Weighted clusters for the spin-1 Heisenberg model in a field on the octahedral lattice, h = 6

Spins 1 sit on the infinite octahedral lattice (corner-sharing octahedra, as the anions of a cubic perovskite). Its 3D cell has three sites (A1 to A3), and A2(−1,0,0) is A2 shifted by (−1,0,0) cells. Each cell's twelve bonds are equivalent, with J = 1: A1–A2, A1–A2(−1,0,0), A1–A2(0,0,1), A1–A2(−1,0,1), A1–A3, A1–A3(−1,0,0), A1–A3(0,1,0), A1–A3(−1,1,0), A2–A3, A2–A3(0,1,0), A2–A3(0,0,−1), A2–A3(0,1,−1).
H = Σ J Sᵢ·Sⱼ − h Σ Sᶻᵢ counts each bond once, with h = 6 and ħ = 1. Bound the ground-state energy per site, e.

Bounds are rounded outwards (lower ones down, upper ones up), and a tiny safety margin can shift even round values. Gaps and percentages come from the printed numbers.

Let c be the mean of ⟨S·S⟩ over the bonds and m that of ⟨Sᶻ⟩ over the sites. Then e = 4c − 6m. Let each bond take the field 0.75 |J| from each end. One bond has S·S = −2, −1, 1 at total spin 0, 1, 2, and its lowest levels there are −2, −1.75, −0.5. Term by term, e ≥ −4 × 2 = −8.0000.

Any state bounds e from above. These repeat a unit along the given cell vectors, perhaps with commuting or disjoint gates on top, so that interval arithmetic can evaluate them on the infinite lattice.
optimized unit | repeated by | e ≤
three unentangled spins | (1,0,0) (0,1,0) (0,0,1) | −3.5 + 10⁻⁶
three spins with 12 commuting gates exp(−iθSᶻSᶻ), one a bond, in local axes | (1,0,0) (0,1,0) (0,0,1) | −3.7015
two 6-site clusters | (1,1,−2) (1,0,1) (0,1,1) | −3.6104
one 6-site cluster joined by two 3-site gates | (1,1,0) (1,0,1) (0,1,1) | −3.6767

For Anderson's cluster bound, spread one cell's total couplings, 12 for c and −18 for m, over the matching terms in a cluster, to make an operator W. Averaged over its symmetry copies, ⟨W⟩ = 3e in the ground state, so e ≥ λ/3 for its lowest eigenvalue λ. The weights can be tuned, and other terms added with weights that cancel over equivalent places, since neither changes that average. These are five of 24 clusters tried with tuned weights, each the best trade-off of bound and simplicity in its size range, except II, picked as a weaker contrast:
I, a bond with two of its twelve neighbours: A1, A2, A3, A3(0,1,0)
II, a square: A1, A2, A1(0,0,−1), A2(−1,0,0)
III, A1 with four of its eight neighbours: A1, A2(−1,0,0), A3(−1,0,0), A3(−1,1,0), A2(−1,0,1)
IV, a square with two of its 18 neighbours: A1, A2, A1(1,0,0), A2(0,0,1), A3, A3(0,1,0)
V, a square with four of its 18 neighbours and one further site: A1, A2, A1(1,0,0), A2(0,0,1), A1(0,0,−1), A1(1,0,−1), A2(0,0,−1), A3, A3(0,1,0)

The table has certified lower bounds on e, with the number of free weights in brackets. The gap is from a row's best bound to the best trial state's energy, relative to that energy's magnitude, 3.7015.
cluster | sites | bonds | equal weights | tuned weights | added one- and two-site terms | added three-site terms | gap | seconds
I | 4 | 5 | −4.7001 | −4.3958 (2) | −4.3463 (8) | −4.2818 (12) | 16% | 0.8
II | 4 | 4 | −6.5001 | none free | none free | none free | 76% | 0.3
III | 5 | 8 | −4.4001 | −4.1705 (2) | −4.1542 (8) | −4.0931 (22) | 11% | 2
IV | 6 | 12 | −4.0001 | none free | none free | none free | 8.1% | 0.9
V | 9 | 16 | −4.8866 | −4.0001 (11) | −3.9668 (79) | not run | 7.2% | 70
On V, tuned weights close 75% of the gap from −4.8866 and added one- and two-site terms 2.8%.

Number the sites of IV from 1 to 6. Equal weights put 1 for c on 1–2, 1–4, 1–5, 1–6, 2–3, 2–5, 2–6, 3–4, 3–5, 3–6, 4–5, 4–6; −3 for m on 1, 2, 3, 4, 5, 6. For total Sᶻ = 1, 2, 3, 4, 5, W's lowest levels are −11.0000, −12.0000, −12.0000, −11.0000, −9.0000, and no other sector goes below the least of them. Interval Cholesky factorization proves W ≥ −12.0001, so e ≥ −4.0001.

The best lower bound is the table's entry for V with added one- and two-site terms, whose certificate isn't printed. So −3.9668 ≤ e ≤ −3.7015, which is 0.2015 to 0.4668 below the unentangled state's −3.5.
uncertified mean | optimum of cluster V | best trial state | difference × coefficient in e
c | −0.3625 | −0.2431 | 0.4776
m | 0.4195 | 0.4549 | −0.2124
The last column adds up to 0.2652, which differs from cluster V's gap of 0.2653 owing to rounding.

Reusing cluster IV, without added terms, at other values of h gives these bounds, beside its uncertified means:
h | e ≥ | c | m
0 | −3.0001 | −0.75 | 0.00
2 | −3.0001 | −0.69 | 0.12
4 | −3.3334 | −0.56 | 0.27
8 | −5.0001 | −0.11 | 0.57
10 | −6.3334 | 0.25 | 0.73
14 | −10.0001 | 1.00 | 1.00
Used as a trial state at another h, the original ground state has energy e + (−m)(h − 6), which can't be below that row's bound. Since e ≤ −3.7015, h = 8 gives m ≤ (−5.0001 + 3.7015)/(−2) ≤ 0.650 and h = 4 gives m ≥ (−3.3334 + 3.7015)/2 ≥ 0.184.